Stacking of close-packed layers, with J₁, J₂, J₄, K and L

An infinite stack of close-packed layers has each layer in position A, B or C, unlike the one below. Let σᵢ = +1 if the step to layer i is A→B, B→C or C→A, and −1 otherwise. The energy is the sum over i of w = −J₁σᵢ₋₁σᵢ − J₂σᵢ₋₂σᵢ − J₄σᵢ₋₄σᵢ − Kσᵢ₋₃σᵢ₋₂σᵢ₋₁σᵢ − Lσᵢ₋₅σᵢ₋₄σᵢ₋₁σᵢ. Bound the least energy per layer, E₀, over all sequences, for (J₁, J₂, J₄, K, L) = (5, 4, −2, −5, −3), (−3, 3, 8, −6, −6) and (−3, 2, −1, −1, −2).

Call a layer h if its two neighbours have the same position, and c otherwise. Then σ changes sign exactly at the h layers, so the letters fix every term. A sequence is a walk v → v′ on 16 states, the last four symbols, and w(x) is the cost of appending x. For any function u, u(v′) − u(v) telescopes, so E₀ ≥ min [w + u(v′) − u(v)] over all steps. Any cycle's mean cost is an upper bound, and the best u reaches the minimum mean cycle.

For (5, 4, −2, −5, −3), no step is cheaper than appending c to hchc, so E₀ ≥ −5 − 4 − 2 − 5 − 3 = −19. Let fₖ(v) = min [w + fₖ₋₁(v′)], with f₀ = 0, be the least cost of k steps from v.

v | w(c) | w(h) | f₁ | f₂ | f₃ | f₄ | f₅ | f₆
cccc | 1 | −1 | −1 | −6 | −9 | −16 | −25 | −34
ccch | 5 | −5 | −5 | −8 | −15 | −24 | −33 | −38
cchc | −13 | 13 | −13 | −16 | −21 | −24 | −27 | −32
cchh | −1 | 1 | −1 | −10 | −19 | −28 | −33 | −34
chcc | −3 | 3 | −3 | −8 | −11 | −14 | −19 | −24
chch | 9 | −9 | −9 | −16 | −25 | −34 | −39 | −40
chhc | −9 | 9 | −9 | −18 | −23 | −24 | −29 | −32
chhh | −5 | 5 | −5 | −20 | −29 | −34 | −35 | −40
hccc | −5 | 5 | −5 | −6 | −11 | −14 | −21 | −30
hcch | −1 | 1 | −1 | −14 | −17 | −22 | −27 | −32
hchc | −19 | 19 | −19 | −22 | −27 | −30 | −33 | −38
hchh | −7 | 7 | −7 | −16 | −25 | −30 | −31 | −36
hhcc | −9 | 9 | −9 | −14 | −15 | −20 | −23 | −30
hhch | 3 | −3 | −3 | −16 | −19 | −28 | −33 | −34
hhhc | −15 | 15 | −15 | −24 | −29 | −30 | −35 | −38
hhhh | −11 | 11 | −11 | −26 | −35 | −40 | −41 | −46

Cutting the walk into free pieces of k steps gives E₀ ≥ min fₖ/k = −19, −13, −35/3, −10, −41/5, −23/3. Karp's algorithm finds the cycle (cccchhh) = 14H, which gives E₀ ≤ −39/7, leaving gaps of 69%, 38%, 31%, 23%, 13%, 11%. Gaps are relative to the full range of the energy per layer, from the minimum to the maximum mean cycle, 137/7. Take u = min [fₖ + (39/7)k] over k = 0 to 6. Then no excess Δ = w + u(v′) − u(v) + 39/7 is negative:

v | u | Δ(c) | Δ(h)
cccc | −4/7 | 46/7 | 0
ccch | −36/7 | 58/7 | 0
cchc | −52/7 | 0 | 100/7
cchh | −40/7 | 24/7 | 0
chcc | 0 | 18/7 | 40/7
chch | −82/7 | 90/7 | 0
chhc | −48/7 | 0 | 110/7
chhh | −86/7 | 0 | 32/7
hccc | 0 | 0 | 38/7
hcch | −20/7 | 0 | 26/7
hchc | −94/7 | 0 | 184/7
hchh | −58/7 | 0 | 60/7
hhcc | −24/7 | 0 | 106/7
hhch | −40/7 | 6/7 | 0
hhhc | −90/7 | 0 | 194/7
hhhh | −128/7 | 0 | 116/7

Δ vanishes along chhh → hhhc → hhcc → hccc → cccc → ccch → cchh → chhh, which repeats (cccchhh), the polytype 14H with layers ABCABCBCBACBAB, so E₀ = (J₄ + K + 5L − J₁ − 3J₂)/7 = −39/7. No other cycle ties. A cheapest fault, …(cccchhh) cccchhcccchhh (cccchhh)…, pays 24/7 on cchh → chhc. Now vary J₂ alone. As E₀ is concave, certificates at the crossings and limits (not shown) prove the whole table.

a ground state | E₀ | range
(ch) = 4H | 10 + J₂ | J₂ ≤ −57/2
(cchch) = 15R | (3J₂ − 7)/5 | −57/2 ≤ J₂ ≤ −16
(cchchhch) = 8H | (J₂ − 6)/2 | −16 ≤ J₂ ≤ −12
(cch) = 6H | (J₂ − 15)/3 | −12 ≤ J₂ ≤ 3/2
(cccchhh) = 14H | (−27 − 3J₂)/7 | 3/2 ≤ J₂ ≤ 12
(cccchhhh) = 24R | (−6 − J₂)/2 | 12 ≤ J₂ ≤ 16
(c) = 3C | 5 − J₂ | J₂ ≥ 16

For (−3, 3, 8, −6, −6), no step is cheaper than appending h to ccch, so E₀ ≥ −3 − 3 − 8 − 6 − 6 = −26.

v | w(c) | w(h) | f₁ | f₂ | f₃ | f₄ | f₅ | f₆
cccc | 4 | −4 | −4 | −30 | −32 | −42 | −48 | −62
ccch | 26 | −26 | −26 | −28 | −38 | −44 | −58 | −64
cchc | 8 | −8 | −8 | −18 | −32 | −40 | −48 | −62
cchh | −2 | 2 | −2 | −12 | −18 | −32 | −38 | −52
chcc | 20 | −20 | −20 | −34 | −36 | −46 | −52 | −66
chch | 10 | −10 | −10 | −24 | −32 | −40 | −54 | −56
chhc | −8 | 8 | −8 | −16 | −30 | −32 | −42 | −48
chhh | 14 | −14 | −14 | −16 | −32 | −40 | −54 | −56
hccc | −8 | 8 | −8 | −18 | −38 | −40 | −50 | −56
hcch | 14 | −14 | −14 | −16 | −26 | −32 | −46 | −52
hchc | −4 | 4 | −4 | −24 | −38 | −40 | −50 | −56
hchh | −14 | 14 | −14 | −22 | −30 | −44 | −46 | −56
hhcc | 8 | −8 | −8 | −22 | −24 | −34 | −40 | −54
hhch | −2 | 2 | −2 | −12 | −26 | −40 | −42 | −52
hhhc | −20 | 20 | −20 | −28 | −42 | −44 | −54 | −60
hhhh | 2 | −2 | −2 | −18 | −26 | −40 | −42 | −52

So E₀ ≥ min fₖ/k = −26, −17, −14, −23/2, −58/5, −11. Karp's algorithm finds the cycle (cchhhh) = 18R, which gives E₀ ≤ −26/3, leaving gaps of 72%, 34%, 22%, 12%, 12%, 9.7%. Gaps are relative to the full range, 145/6. Take u = min [fₖ + (26/3)k] over k = 0 to 6. Then no excess Δ = w + u(v′) − u(v) + 26/3 is negative:

v | u | Δ(c) | Δ(h)
cccc | −38/3 | 38/3 | 0
ccch | −52/3 | 42 | 0
cchc | −10 | 10 | 0
cchh | 0 | 8/3 | 0
chcc | −50/3 | 100/3 | 0
chch | −32/3 | 52/3 | 0
chhc | −4 | 0 | 46/3
chhh | −32/3 | 52/3 | 0
hccc | −12 | 0 | 34/3
hcch | −16/3 | 18 | 0
hchc | −12 | 0 | 14
hchh | −28/3 | 0 | 64/3
hhcc | −14/3 | 28/3 | 0
hhch | −16/3 | 0 | 20/3
hhhc | −16 | 0 | 118/3
hhhh | −16/3 | 0 | 20/3

Δ vanishes along hhhh → hhhc → hhcc → hcch → cchh → chhh → hhhh, which repeats (cchhhh), the polytype 18R with layers ABCACACABCBCBCABAB, so E₀ = (J₁ − J₂ − J₄ + K + L)/3 = −26/3. No other cycle ties. A cheapest fault, …(cchhhh) cchhcchhhh (cchhhh)…, pays 8/3 on cchh → chhc. Now vary J₂ alone.

a ground state | E₀ | range
(ch) = 4H | 4 + J₂ | J₂ ≤ −43/2
(chchh) = 10H | (3J₂ − 23)/5 | −43/2 ≤ J₂ ≤ −14
(cchchhch) = 8H | (J₂ − 12)/2 | −14 ≤ J₂ ≤ −4
(cchh) = 12R | −8 | −4 ≤ J₂ ≤ 1
(cchhhh) = 18R | (−23 − J₂)/3 | 1 ≤ J₂ ≤ 10
(cccchhhh) = 24R | (−12 − J₂)/2 | 10 ≤ J₂ ≤ 14
(h) = 2H | 1 − J₂ | J₂ ≥ 14

For (−3, 2, −1, −1, −2), no step is cheaper than appending h to chch, so E₀ ≥ −3 − 2 − 1 − 1 − 2 = −9.

v | w(c) | w(h) | f₁ | f₂ | f₃ | f₄ | f₅ | f₆
cccc | 5 | −5 | −5 | −12 | −19 | −24 | −25 | −26
ccch | 7 | −7 | −7 | −14 | −19 | −20 | −21 | −22
cchc | 1 | −1 | −1 | −10 | −13 | −18 | −19 | −20
cchh | 7 | −7 | −7 | −12 | −13 | −14 | −15 | −18
chcc | 3 | −3 | −3 | −6 | −13 | −18 | −19 | −20
chch | 9 | −9 | −9 | −12 | −17 | −18 | −19 | −22
chhc | 3 | −3 | −3 | −8 | −11 | −16 | −17 | −18
chhh | 5 | −5 | −5 | −6 | −7 | −8 | −11 | −16
hccc | 1 | −1 | −1 | −8 | −15 | −20 | −23 | −24
hcch | 3 | −3 | −3 | −10 | −15 | −16 | −17 | −18
hchc | −3 | 3 | −3 | −6 | −9 | −16 | −21 | −22
hchh | 3 | −3 | −3 | −8 | −9 | −10 | −13 | −14
hhcc | −1 | 1 | −1 | −2 | −9 | −16 | −21 | −24
hhch | 5 | −5 | −5 | −8 | −13 | −14 | −15 | −18
hhhc | −1 | 1 | −1 | −4 | −7 | −12 | −17 | −22
hhhh | 1 | −1 | −1 | −2 | −3 | −6 | −11 | −16

So E₀ ≥ min fₖ/k = −9, −7, −19/3, −6, −5, −13/3. Karp's algorithm finds the cycle (ccchhhh) = 7H, which gives E₀ ≤ −3, leaving gaps of 67%, 44%, 37%, 33%, 22%, 15%. Gaps are relative to the full range, 9. Take u = min [fₖ + 3k] over k = 0 to 6. Then no excess Δ = w + u(v′) − u(v) + 3 is negative:

v | u | Δ(c) | Δ(h)
cccc | −12 | 8 | 0
ccch | −10 | 14 | 0
cchc | −6 | 4 | 0
cchh | −6 | 12 | 0
chcc | −6 | 4 | 0
chch | −8 | 14 | 0
chhc | −4 | 4 | 0
chhh | −2 | 6 | 0
hccc | −8 | 0 | 0
hcch | −6 | 6 | 0
hchc | −6 | 0 | 4
hchh | −2 | 4 | 0
hhcc | −6 | 0 | 4
hhch | −4 | 6 | 0
hhhc | −4 | 0 | 4
hhhh | 0 | 0 | 2

Δ vanishes along hhhh → hhhc → hhcc → hccc → ccch → cchh → chhh → hhhh, which repeats (ccchhhh), the polytype 7H with layers ABCABAB, so E₀ = (J₁ − 3J₂ + J₄ + K + 5L)/7 = −3. Other cycles, such as (cccchhhh) = 24R, have no excess either. In all, 9 steps on 8 states lie on such cycles. The largest eigenvalue of their adjacency matrix is the root 1.0970 of x⁸ − x − 1, whose logarithm, 0.093, is the residual entropy per layer. Now vary K alone.

a ground state | E₀ | range
(cchh) = 12R | 3 + K | K ≤ −17/2
(cchhh) = 10H | (3K − 2)/5 | −17/2 ≤ K ≤ −6
(cchhhh) = 18R | (K − 6)/3 | −6 ≤ K ≤ −9/2
(ccchhhh) = 7H | (K − 20)/7 | −9/2 ≤ K ≤ −1
(cccchhhh) = 24R | −3 | −1 ≤ K ≤ 1
(h) = 2H | −2 − K | K ≥ 1